Young-diagram inequalities for an SU(4) strip with two sites and one pentagon per cell

For each n ∈ ℤ, the sites aₙ and bₙ have four states (colours), P swaps two sites, and

H = Σₙ [3 P(aₙ, bₙ) + 2 [P(aₙ, aₙ₊₁) + P(bₙ, bₙ₊₂)]].

Bound the ground-state energy per cell, e, in exact rationals.

Bounds are rounded outwards (lower ones down, upper ones up). The gap and percentages come from the printed bounds.

Averaged over n, let x = ⟨P(aₙ, bₙ)⟩, y = ⟨P(aₙ, aₙ₊₁)⟩ and z = ⟨P(bₙ, bₙ₊₂)⟩, so that e = 3x + 2y + 2z. A block here is two groups of sites, with one coupling inside each and one between them. The sum P(A) of all swaps in a group equals Σ(column − row) over the boxes of its Young diagram, which has at most four rows and is written by row lengths. The swaps across are P(A; B) = P(A ∪ B) − P(A) − P(B), and α⊗β → γ gives the diagrams of A, B and A ∪ B. A block's lowest level, averaged over its images under the lattice's symmetries, is a linear inequality on the means, and a linear program combines these.

Single bonds give x ≥ −1, y ≥ −1 and z ≥ −1, so e ≥ −3 − 2 − 2 = −7. Such blocks of three, four, five or six gain nothing in x, y and z alone.

Bring in the uncoupled p = ⟨P(aₙ, bₙ₊₁) + P(bₙ, aₙ₊₁)⟩/2, which must cancel in the end:
- 2P(b₁, a₂; a₁) − P(b₁, a₂) is least for [11]⊗[1] → [111], at 2(−3 + 1) − (−1) = −3, tied with [2]⊗[1] → [21], so 2x + 2y − p ≥ −3.
- P(b₁, a₂, a₃, a₄, b₅; b₃) is least for [221]⊗[1] → [2211], at −5 + 2 = −3, tied with [311]⊗[1] → [3111], so x + 2z + 2p ≥ −3.
Then e = (1/2)x + (2x + 2y − p) + (1/2)(x + 2z + 2p) + z ≥ −1/2 − 3 − 3/2 − 1 = −6. An optimal point is x = −1, y = −1/2, z = −1, p = 0.

Bring in the uncoupled q = ⟨P(aₙ, bₙ₊₂) + P(bₙ, aₙ₊₂)⟩/2, which must cancel in the end:
- 3P(b₁, a₂, b₃; a₁, a₃) + P(b₁, a₂, b₃) is least for [111]⊗[2] → [2111], at 3(−5 + 3 − 1) + (−3) = −12, tied with [21]⊗[11] → [2111], so 6x + 6y + z + 2p + 6q ≥ −12.
- 2P(a₁, a₃, b₃; b₁, a₂) − P(b₁, a₂) is least for [111]⊗[2] → [2111], at 2(−5 + 3 − 1) − 1 = −7, tied with [21]⊗[11] → [2111] and [21]⊗[2] → [221], so 2x + 4y + 2z + p + 2q ≥ −7.
- P(b₁, a₂, b₂, b₃; a₁, a₃) is least for [211]⊗[2] → [2211], at −5 + 2 − 1 = −4, tied with [22]⊗[11] → [2211], [22]⊗[2] → [222] and [31]⊗[11] → [3111], so x + y + p + q ≥ −2.
- 2P(b₁, a₃; b₃) − P(b₁, a₃) is least for [11]⊗[1] → [111], at 2(−3 + 1) − (−1) = −3, tied with [2]⊗[1] → [21], so 2x + 2z − q ≥ −3.
Then e = (1/35)(6x + 6y + z + 2p + 6q) + (17/70)(2x + 4y + 2z + p + 2q) + (27/70)(2x + 2y − p) + (3/35)(x + y + p + q) + (26/35)(2x + 2z − q) ≥ −12/35 − 17/10 − 81/70 − 6/35 − 78/35 = −28/5 = −5.6. An optimal point is x = −4/5, y = −4/5, z = −4/5, p = −1/5, q = −1/5.

All two-group blocks of up to six among nine consecutive sites (ordered a₁, b₁, a₂, …), with 13 unknowns, give e ≥ −5.3651 from 10 inequalities, a separate certificate that is not printed. The uncoupled p and q were picked with hindsight, by trying subsets of the means in this program's certificate.

From above, take products of antisymmetrized blocks. A swap is −1 inside one, and between blocks its mean is the chance of equal colours. Periods of 1, 2, 3 and 4 cells were searched.
- Single sites, repeated every three cells: give colour 1 to a₁, b₂, colour 2 to b₁, a₂, colour 3 to a₃ and colour 4 to b₃. Then x = 0, y = 0 and z = 0, so e ≤ 0.
- Pairs, repeated every four cells: antisymmetrize a₁b₁ in colours {1, 2}, a₂b₂ in colours {3, 4}, a₃b₃ in colours {3, 4} and a₄b₄ in colours {1, 2}. Then x = −1, y = (2×0 + 2×1/2)/4 = 1/4 and z = 0, so e ≤ −5/2 = −2.5.
- Up to four sites, repeated every two cells: antisymmetrize a₁b₁a₂b₂ in a singlet. Then x = −1, y = (−1 + 1/4)/2 = −3/8 and z = 1/4, so e ≤ −13/4 = −3.25.

Numerically, weighted clusters of 8 sites certify e ≥ −5.129 (0.8 s), and a matrix-product state of bond dimension 32 certifies e ≤ −4.024 (18 s). The gap between the rational bounds −5.3651 (from all two-group blocks) and −13/4 is 2.12, about 37% of the best upper bound's depth below the infinite-temperature energy of 1.75.

The matrix-product state has x = −0.895, y = −0.412, z = −0.258, p = −0.168 and q = 0.032 (uncertified).